An electron on a dipole of charges ±1 at a separation of 2.5 in a magnetic field of 2.5: a lower bound from the local energy, built term by term

An electron moves around two fixed point charges on the z axis: A, of charge 1, at z = −1.25, and B, of charge −1, at z = 1.25. Its distances are a from A, b from B and ρ from the axis. A magnetic field of strength 2.5 is parallel to z. In the symmetric gauge, and with spin left out, it adds 2.5²/8 times the squared distance from the axis. E is the lowest level with angular momentum 0 about the z axis. In atomic units, without the constant Coulomb energy between A and B,
  H = −∇²/2 + V, with V = −1/a + 1/b + 25ρ²/32.
A large variational calculation gives E ≈ 0.55081 (computed), and the continuum starts at 1.25. The task is to prove a lower bound without a basis set.

Use the prolate spheroidal coordinates λ = 2(a + b)/5 and μ = 2(a − b)/5, and let p = λ² − μ², so that λ ≥ 1, −1 ≤ μ ≤ 1 and V = 625(1 − μ²)(λ² − 1)/512 + 8μ/(5p). The lowest state is unique and has no nodes, so it is a function of λ and μ. With Δ = ∇²,
  |∇λ|² = 16(λ² − 1)/(25p), |∇μ|² = 16(1 − μ²)/(25p), ∇λ·∇μ = 0, Δλ = 32λ/(25p), Δμ = −32μ/(25p).

The local energy of φ = exp(−S) is
  W = Hφ/φ = V + ΔS/2 − |∇S|²/2.
For any state ψ of this form, integration by parts gives ⟨ψ|H − W|ψ⟩ = ∫|∇ψ − ψ∇φ/φ|²/2 ≥ 0, so E ≥ inf W (Barta's inequality). Here S must be finite inside the region. It may have cusps, but no kink across a surface, which would add a delta function to W. W is concave in the coefficients of S, so optimizing them is a convex problem with one constraint for each configuration, and only a few constraints are active. Adding a multiple of f to S changes W at the rate Δf/2 − ∇S·∇f. It can raise the best bound by at most its coefficient times the sum of these rates, weighted by the active constraints' Lagrange multipliers. Limits are for ε → 0⁺. Where W diverges, the constraint is that its leading coefficient is not negative, and the rates are those of that coefficient. The rates use the printed coefficients. Multipliers and optimized values are only computed. The multipliers add up to 1, apart from those where W diverges, and negligible ones are left out. “Proved” means that W ≥ the bound, with its denominators cleared, was verified rigorously for all configurations by Bernstein subdivision. Proved bounds are rounded down, and the gaps and their percentages come from the bounds and E as printed.

Start with S = αλ + βμ, for which
  W = −8α²(λ² − 1)/(25p) − 8β²(1 − μ²)/(25p) + 625(1 − μ²)(λ² − 1)/512 + 16αλ/(25p) + 8(5 − 2β)μ/(25p).
With β = 1.5 and α = 1.02, E ≥ −0.34 is proved, which leaves a gap of 0.89 to the computed E.
At the optimum, the active constraints are:
  (1) λ = 500, μ = 1 (on the axis, 620 from B): multiplier 0.68
  (2) λ = 1, μ = −0.73 (between A and B, 0.34 from A): W = −8β²/25 + 6400α/4671 + 4672β/4671 − 11680/4671, multiplier 0.32
Constraint (1) lies on μ = 1, where
  W = −8α²/25 + 8(5 − 2β)/(25(λ² − 1)) + 16αλ/(25(λ² − 1)).

Each new term comes from a scan of simple ones, with constants sized from the variational wave function. Every candidate in turn is added, with all the coefficients roughly optimized, and one is picked by how much of the gap it closes, with a penalty for a long Δf. The other candidates shown are sampled afterwards, favouring those that gain, but leaving out any that beat it or nearly tie. Pairs of the candidates shown are tried too, though some may be skipped. A pair is kept only if it looks clearly better than those tried that include the term picked and have no tiny coefficient. The search also tries dropping a term that it added earlier, or changing any constant in it. These tries are reported only when they are adopted.

Round 1. About 60 candidates are tried for a term γf, including these:
  f = (1 − μ²)(λ² − 1), Δf = 64/25.
  f = ln(1 + λ − μ), Δf = (32(λ + μ)/(1 + λ − μ) + 16(μ² − λ²)/(1 + λ − μ)²)/(25p).
  f = (1 − μ²)(λ² − 1)/(5 + λ), Δf = (64(λ² − μ²)/(5 + λ) + 96(λ − λ³ − λμ² + λ³μ²)/(5 + λ)² + 32(1 − 2λ² − μ² + λ⁴ + 2λ²μ² − λ⁴μ²)/(5 + λ)³)/(25p).
  f = 1/λ², Δf = 32(1/λ² − 3/λ⁴)/(25p).
  f = μ⁶, Δf = 96(5μ⁴ − 7μ⁶)/(25p).
  f = μ², Δf = 32(1 − 3μ²)/(25p).
  f = 1/(2 + λ + μ), Δf = −64/(25(2 + λ + μ)³(λ + μ)).
With all the coefficients optimized again:
  f | rates at (1), (2) | weighted sum | best γ | bound
  (1 − μ²)(λ² − 1) | 1.3, 1.3 | 1.3 | 0.59 | 0.35
  ln(1 + λ − μ) | −0.0013, 0.44 | 0.14 | 2.1 | −0.15
  (1 − μ²)(λ² − 1)/(5 + λ) | 0.0025, 0.21 | 0.069 | 5.4 | −0.06
  1/λ² | 0.000000010, −2.7 | −0.86 | −0.63 | −0.11
  μ⁶ | −0.000015, 2.7 | 0.86 | no gain (meaning under about 1% of what is left to gain)
  μ² | −0.0000051, 0.58 | 0.19 | 0.11 | −0.31
  1/(2 + λ + μ) | 0.0000026, −0.22 | −0.070 | −2.2 | −0.21
Keep (1 − μ²)(λ² − 1), so that S = αλ + βμ + γ(1 − μ²)(λ² − 1).
With γ = 0.6, β = 1.4 and α = 1.1, E ≥ 0.349 is proved, which leaves a gap of 0.20.
At the optimum, the active constraints are:
  (1) λ = 1.33, μ = −0.76 (0.71 from A): multiplier 0.93
  (2) λ = 500, μ = 1 (on the axis, 620 from B): multiplier 0.07
  (3) λ = 1, μ = ε − 1 (at A): εW → 8α/25 + 8β/25 − 4/5, multiplier 0.2

Round 2. About 60 candidates are tried for a term δf, including these:
  f = μ³, Δf = 96(μ − 2μ³)/(25p).
  f = (1 − μ²)(λ² − 1)/(0.5 + λ), Δf = (64(λ² − μ²)/(0.5 + λ) + 96(λ − λ³ − λμ² + λ³μ²)/(0.5 + λ)² + 32(1 − 2λ² − μ² + λ⁴ + 2λ²μ² − λ⁴μ²)/(0.5 + λ)³)/(25p).
  f = ln(3 − μ), Δf = (32μ/(3 − μ) − 16(1 − μ²)/(3 − μ)²)/(25p).
  f = μ²/λ², Δf = 32(1/λ² − 3μ²/λ⁴ − 2μ²/λ²)/(25p).
  f = (1 − μ²)(λ² − 1)/(2 + λ²), Δf = (64(λ² − μ²)/(2 + λ²) − 32(1 − 8λ² − μ² + 7λ⁴ + 8λ²μ² − 7λ⁴μ²)/(2 + λ²)² + 128(λ² − 2λ⁴ − λ²μ² + λ⁶ + 2λ⁴μ² − λ⁶μ²)/(2 + λ²)³)/(25p).
  f = μ⁴, Δf = 64(3μ² − 5μ⁴)/(25p).
  f = (1 − μ²)(λ² − 1)/λ², Δf = 32(3/λ⁴ − 3μ²/λ⁴ − 1 − 2μ²/λ² + 3μ²)/(25p).
With all the coefficients optimized again:
  f | rates at (1), (2), (3) | weighted sum | best δ | bound
  μ³ | −0.64, −0.0000077, 0.96 | −0.40 | −0.12 | 0.380
  (1 − μ²)(λ² − 1)/(0.5 + λ) | −0.17, 0.0026, 0 | −0.16 | −0.84 | 0.434
  ln(3 − μ) | 0.010, 0.0000013, −0.08 | −0.0067 | −5.8 | 0.385
  μ²/λ² | 0.42, 0.000000011, −1.3 | 0.13 | no gain
  (1 − μ²)(λ² − 1)/(2 + λ²) | −0.10, 0.0000051, 0 | −0.093 | −1.3 | 0.441
  μ⁴ | 0.91, −0.000010, −1.3 | 0.59 | 0.056 | 0.371
  (1 − μ²)(λ² − 1)/λ² | −0.32, 0.0000051, 0 | −0.30 | −0.24 | 0.406
Keep (1 − μ²)(λ² − 1)/(2 + λ²), so that S = αλ + βμ + γ(1 − μ²)(λ² − 1) + δ(1 − μ²)(λ² − 1)/(2 + λ²).
With δ = −1.3, γ = 0.82, β = 1.4 and α = 1.23, E ≥ 0.437 is proved, which leaves a gap of 0.11.
At the optimum, the active constraints are:
  (1) λ = 1.41, μ = −0.83 (0.73 from A): multiplier 0.74
  (2) λ = 1, μ = −0.64 (between A and B, 0.45 from A): multiplier 0.18
  (3) λ = 2.01, μ = −0.75 (1.6 from A): multiplier 0.08
Constraint (2) lies on λ = 1, where
  W = −8β²/25 + 32γ/25 + 32δ/75 + 16α/(25(1 − μ²)) + 8(5 − 2β)μ/(25(1 − μ²)).

Round 3. About 50 candidates are tried for a term ηf, including these:
  f = λ/(5 + λ), Δf = 32(1 + 5λ)/(5(5 + λ)³(λ² − μ²)).
  f = μ²/(0.5 + λ), Δf = (32(1 − 3μ²)/(0.5 + λ) − 32λμ²/(0.5 + λ)² + 32μ²(λ² − 1)/(0.5 + λ)³)/(25p).
  f = λμ³, Δf = 32λ(3μ − 5μ³)/(25p).
  f = λ/(2 + λ), Δf = (32λ/(2 + λ) + 32(1 − 2λ²)/(2 + λ)² + 32(λ³ − λ)/(2 + λ)³)/(25p).
  f = μ³/λ, Δf = 32(3μ/λ − μ³/λ³ − 6μ³/λ)/(25p).
  f = (1 − μ²)(λ² − 1)/λ².
  f = λμ², Δf = 32(λ − 2λμ²)/(25p).
With all the coefficients optimized again:
  f | rates at (1), (2), (3) | weighted sum | best η | bound
  λ/(5 + λ) | −0.0274, 0.151, −0.112 | −0.0021 | −1.1 | 0.443
  μ²/(0.5 + λ) | 0.096, 0.40, 0.26 | 0.16 | 0.23 | 0.474
  λμ³ | −0.25, −1.8, −0.60 | −0.56 | −0.084 | 0.475
  λ/(2 + λ) | −0.050, 0.24, −0.14 | −0.005 | −0.37 | 0.442
  μ³/λ | −0.31, −1.2, −0.39 | −0.48 | −0.056 | 0.463
  (1 − μ²)(λ² − 1)/λ² | −0.17, 1.3, −0.44 | 0.073 | 0.14 | 0.446
  λμ² | −0.051, 1.3, 0.18 | 0.21 | 0.19 | 0.471
Keep λμ³, so that S = αλ + βμ + γ(1 − μ²)(λ² − 1) + δ(1 − μ²)(λ² − 1)/(2 + λ²) + ηλμ³.
With η = −0.08, δ = −1, γ = 0.82, β = 1.57 and α = 1.1, E ≥ 0.47 is proved, which leaves a gap of 0.081.
At the optimum, the active constraints are:
  (1) λ = 1.55, μ = −0.83 (0.90 from A): multiplier 0.765
  (2) λ = 1, μ = −0.3 (between A and B, 0.88 from A): multiplier 0.2
  (3) λ = 1.06, μ = −1 (on the axis, 0.075 from A): multiplier 0.03
  (4) λ = 1.87, μ = −0.75 (1.4 from A): multiplier 0.005
Constraint (3) lies on μ = −1, where
  W = 32γ/25 − 8(α − η)²/25 + 32δ/(25(2 + λ²)) + 8(2β − 5)/(25(λ² − 1)) + 16(α + 2η)λ/(25(λ² − 1)).

Round 4. About 45 candidates are tried for a term ζf, including these:
  f = μ⁴/λ, Δf = 32(6μ²/λ − μ⁴/λ³ − 10μ⁴/λ)/(25p).
  f = μ³.
  f = 1/λ, Δf = −32/(25λ³p).
  f = 1/λ².
  f = μ³/λ.
  f = μ²/λ, Δf = 32(1/λ − μ²/λ³ − 3μ²/λ)/(25p).
With all the coefficients optimized again:
  f | rates at (1), (2), (3), (4) | weighted sum | best ζ | bound
  μ⁴/λ | 0.45, 0.42, −23, 0.45 | −0.26 | −0.063 | 0.483
  μ³ | −0.296, −0.787, 15.5, −0.536 | 0.078 | 0.51 | 0.505
  1/λ | 0.29, −0.70, −3.7, 0.33 | −0.028 | no gain
  1/λ² | 0.46, −1.4, −6.4, 0.39 | −0.12 | no gain
  μ³/λ | −0.356, −0.768, 18.3, −0.424 | 0.12 | 0.11 | 0.481
  μ²/λ | 0.278, 1.04, −13.4, 0.387 | 0.021 | no gain
Keep μ³, so that S = αλ + βμ + γ(1 − μ²)(λ² − 1) + δ(1 − μ²)(λ² − 1)/(2 + λ²) + ηλμ³ + ζμ³.
With ζ = 0.5, η = −0.574, δ = −0.25, γ = 0.89, β = 1.6 and α = 0.6, E ≥ 0.503 is proved, which leaves a gap of 0.048.
At the optimum, the active constraints are:
  (1) λ = 1.42, μ = −0.74 (0.85 from A): multiplier 0.46
  (2) λ = 1.36, μ = −1 (on the axis, 0.45 from A): multiplier 0.26
  (3) λ = 1, μ = −0.48 (between A and B, 0.65 from A): multiplier 0.15
  (4) λ = 1.66, μ = −0.6 (1.3 from A): multiplier 0.13

Round 5. About 45 candidates are tried for a term κf, including these:
  f = μ²/(0.5 + λ).
  f = ln(1.5 − μ), Δf = (32μ/(1.5 − μ) − 16(1 − μ²)/(1.5 − μ)²)/(25p).
  f = 1/(2 + λ − μ), Δf = −64/(25(2 + λ − μ)³(λ − μ)).
  f = ln(λ), Δf = 16(1/λ² + 1)/(25p).
With all the coefficients optimized again:
  f | rates at (1), (2), (3), (4) | weighted sum | best κ | bound
  μ²/(0.5 + λ) | 0.28, −0.79, 0.72, 0.34 | 0.076 | 0.29 | 0.523
  ln(1.5 − μ) | 0.041, −0.30, 0.22, 0.14 | −0.0079 | −0.68 | 0.510
  1/(2 + λ − μ) | 0.014, 0.033, −0.10, 0.031 | 0.0041 | 2.8 | 0.513
  ln(λ) | −0.27, 0.028, 0.83, −0.54 | −0.063 | −0.14 | 0.511
Keep μ²/(0.5 + λ), so that S = αλ + βμ + γ(1 − μ²)(λ² − 1) + δ(1 − μ²)(λ² − 1)/(2 + λ²) + ηλμ³ + ζμ³ + κμ²/(0.5 + λ).
With κ = 0.3, ζ = 0.58, η = −0.58, δ = −0.35, γ = 0.873, β = 1.774 and α = 0.683, E ≥ 0.522 is proved, which leaves a gap of 0.029.

In all, S = 0.683λ + 1.774μ + 0.873(1 − μ²)(λ² − 1) − 0.35(1 − μ²)(λ² − 1)/(2 + λ²) − 0.58λμ³ + 0.58μ³ + 0.3μ²/(0.5 + λ)
gives E ≥ 0.522. The gap is 3.2% of the first one, and 4.1% of the binding energy. Optimized, all the terms give 0.523, and leaving out one that was added earlier would give:
  without (1 − μ²)(λ² − 1): 0.00
  without (1 − μ²)(λ² − 1)/(2 + λ²): 0.512
  without λμ³: 0.476
  without μ³: 0.475